Building a superpotential for a sum of inverse powers, one function at a time

In the continuum in three dimensions, H = −∇² + V(r) (ħ = 1, mass ½), with V(r) = −2/r − 3/r^(3/2). Bound the lowest level E with ℓ = 3 and with ℓ = 6 by factorizing H. Errors are relative to the binding energy.

Bounds are rounded outwards (lower ones down, upper ones up). Errors come from the printed numbers, unless stated otherwise.

For ℓ = 3 and any φ(r), let A = d/dr − 4/r + φ. On reduced radial functions H = A†A + L, where L = V + φ′ + 8φ/r − φ², so E ≥ inf L (Barta), as A†A ≥ 0. If the solution of Au = 0 has a finite norm and energy, it gives the upper bound ⟨L⟩. Maximizing inf L is a convex problem. Of 28 candidate terms, each step adds the one that does best and can be rounded and proved in interval arithmetic, with near ties going to the shorter formula. A few of the others, picked by rank, are compared with it, using unrounded and uncertified optima. The tables give each step's bounds, L at a few radii, and the time to round and prove the lower bound. Errors are measured from the middle of the node count's interval.

1. Alone, 1/√r leaves an error of 16%. Using 1/r^(3/4) instead would make it 1.8 times as large, and using 1/r instead would make it 2.7 times as large. With φ = 1.3/√r, L = 6.75/r^(3/2) − 3.69/r ≥ −0.164, tightest at r ≈ 7.5. Here u = r⁴ exp(−2.6√r).
2. Adding r e^(−0.05r) removes 95% of the error. That gain would be 98% as large with r/(400 + r²), 95% with r e^(−0.0025r²) and under 1% with 1/r. With φ = 0.87/√r + 0.0281r e^(−0.05r), L = 3.525/r^(3/2) − 2.7569/r + 0.2529e^(−0.05r) − 0.048894√r e^(−0.05r) − 0.001405r e^(−0.05r) − 0.00078961r²e^(−0.1r) ≥ −0.1429, tightest at r ≈ 6.1 and 14. Here u = r⁴ exp(−1.74√r + 11.24e^(−0.05r) + 0.562r e^(−0.05r)).
3. Adding a constant removes 89% of the error. That gain would be 87% as large with r/√(4 + r²), 32% with r e^(−0.2r) and under 1% with 1/r. With φ = 0.4/√r + 0.004r e^(−0.05r) + 0.29252, L = 0.18016/r − 0.234016/√r − 0.0855679504 + 0.036e^(−0.05r) − 0.0032√r e^(−0.05r) − 0.00254016r e^(−0.05r) − 0.000016r²e^(−0.1r) ≥ −0.14187, tightest at r ≈ 4.8 and 11.
4. Adding r e^(−0.0025r²) removes 83% of the error. That gain would be 99% as large with 1/r^(3/4). With φ = 0.403/√r + 0.00687r e^(−0.05r) + 0.28854 − 0.001804r e^(−0.0025r²), φ′ = −0.2015/r^(3/2) + 0.0003435(20 − r)e^(−0.05r) + 0.00000902(r² − 200)e^(−0.0025r²) and L ≥ −0.141763, tightest at r ≈ 4.9, 11 and 21.
5. Adding r/√(4 + r²) removes 51% of the error. That gain would be 143% as large with r e^(−0.04r²) (which couldn't be rounded and proved). With φ = 0.5/√r + 0.01237r e^(−0.05r) + 0.1515 − 0.00294r e^(−0.0025r²) + 0.083444r/√(4 + r²), φ′ = −0.25/r^(3/2) + 0.0006185(20 − r)e^(−0.05r) + 0.0000147(r² − 200)e^(−0.0025r²) + 0.333776/(4 + r²)^(3/2) and L ≥ −0.141752, tightest at r ≈ 5.5 and 11.

A validated node count gives −0.141741422 < E < −0.141741421.
step | lower | error | upper | error | L(3) | L(6.6) | L(9.8) | L(14) | L(20) | time
1 | −0.164 | 16% | −0.1342 | 5.3% | 0.069 | −0.161 | −0.157 | −0.135 | −0.109 | 10 ms
2 | −0.1429 | 0.82% | −0.141686 | 0.039% | −0.1047 | −0.1428 | −0.1421 | −0.1428 | −0.1389 | 50 ms
3 | −0.14187 | 0.091% | −0.1417399 | 0.0011% | −0.14107 | −0.14180 | −0.14185 | −0.14174 | −0.14046 | 70 ms
4 | −0.141763 | 0.015% | −0.141741405 | 0.000012% | −0.141154 | −0.141740 | −0.141759 | −0.141738 | −0.141755 | 0.2 s
5 | −0.141752 | 0.0075% | −0.141741401 | 0.000014% | −0.141585 | −0.141745 | −0.141750 | −0.141736 | −0.141747 | 0.3 s

Refitting without one term multiplies the final unrounded error by ∞ (1/√r), 28 (r e^(−0.05r)), 2.3 (a constant), 13 (r e^(−0.0025r²)) and 2.0 (r/√(4 + r²)). At step 5 the dual optimum (uncertified), the lowest-energy distribution that these terms can't rule out, puts probabilities 0.0019, 0.2258, 0.6864 and 0.0859 at r ≈ 2.01, 5.38, 10.6 and 19.2. Its ⟨r⟩ ≈ 10.1 and ⟨V⟩ ≈ −0.343 compare with the true 10.2 and −0.343.

For ℓ = 6, L = V + φ′ + 14φ/r − φ².

1. Alone, 1/√r leaves an error of 8.3%. Using 1/r^(3/4) instead would make it 1.6 times as large, and using 1/r instead would make it 2.3 times as large. With φ = 1.2/√r, L = 13.2/r^(3/2) − 3.44/r ≥ −0.0347, tightest at r ≈ 33. Here u = r⁷ exp(−2.4√r).
2. Adding 1/(10 + r) removes 97% of the error. That gain would be 99% as large with a constant. With φ = 2.93/√r − 13.347/(10 + r), L = 36.555/r^(3/2) − 10.5849/r − 186.858/(r(10 + r)) + 78.21342/(√r (10 + r)) − 164.795409/(10 + r)² ≥ −0.032141, tightest at r ≈ 22 and 40. Here u = r⁷ (10 + r)^(13.347) exp(−5.86√r).
3. Adding r e^(−0.1r) removes 82% of the error. That gain would be 94% as large with a constant. With φ = 3.46/√r − 17.962/(10 + r) + 0.01258r e^(−0.1r), L = 43.71/r^(3/2) − 13.9716/r + 0.1887e^(−0.1r) − 0.0870536√r e^(−0.1r) − 0.001258r e^(−0.1r) − 0.0001582564r²e^(−0.2r) − 251.468/(r(10 + r)) + 124.29704/(√r (10 + r)) + 0.45192392r e^(−0.1r)/(10 + r) − 304.671444/(10 + r)² ≥ −0.032068, tightest at r ≈ 36 and 54.

A validated node count gives −0.032051541 < E < −0.032051540.
step | lower | error | upper | error | L(20) | L(28) | L(37) | L(48) | L(70) | time
1 | −0.0347 | 8.3% | −0.0310 | 3.3% | −0.0244 | −0.0338 | −0.0343 | −0.0320 | −0.0266 | 10 ms
2 | −0.032141 | 0.28% | −0.0320481 | 0.011% | −0.032115 | −0.032079 | −0.032131 | −0.032063 | −0.031059 | 60 ms
3 | −0.032068 | 0.051% | −0.03205143 | 0.00034% | −0.032010 | −0.032036 | −0.032067 | −0.032063 | −0.031979 | 0.1 s

At step 3 the dual optimum (uncertified), the lowest-energy distribution that these terms can't rule out, puts probabilities 0.062, 0.801 and 0.137 at r ≈ 16.8, 36.3 and 52.9. Its ⟨r⟩ ≈ 37.4 and ⟨V⟩ ≈ −0.0714 compare with the true 38.0 and −0.0715.

These factorizations alone put the excitation energy between 0.109673 and 0.109701.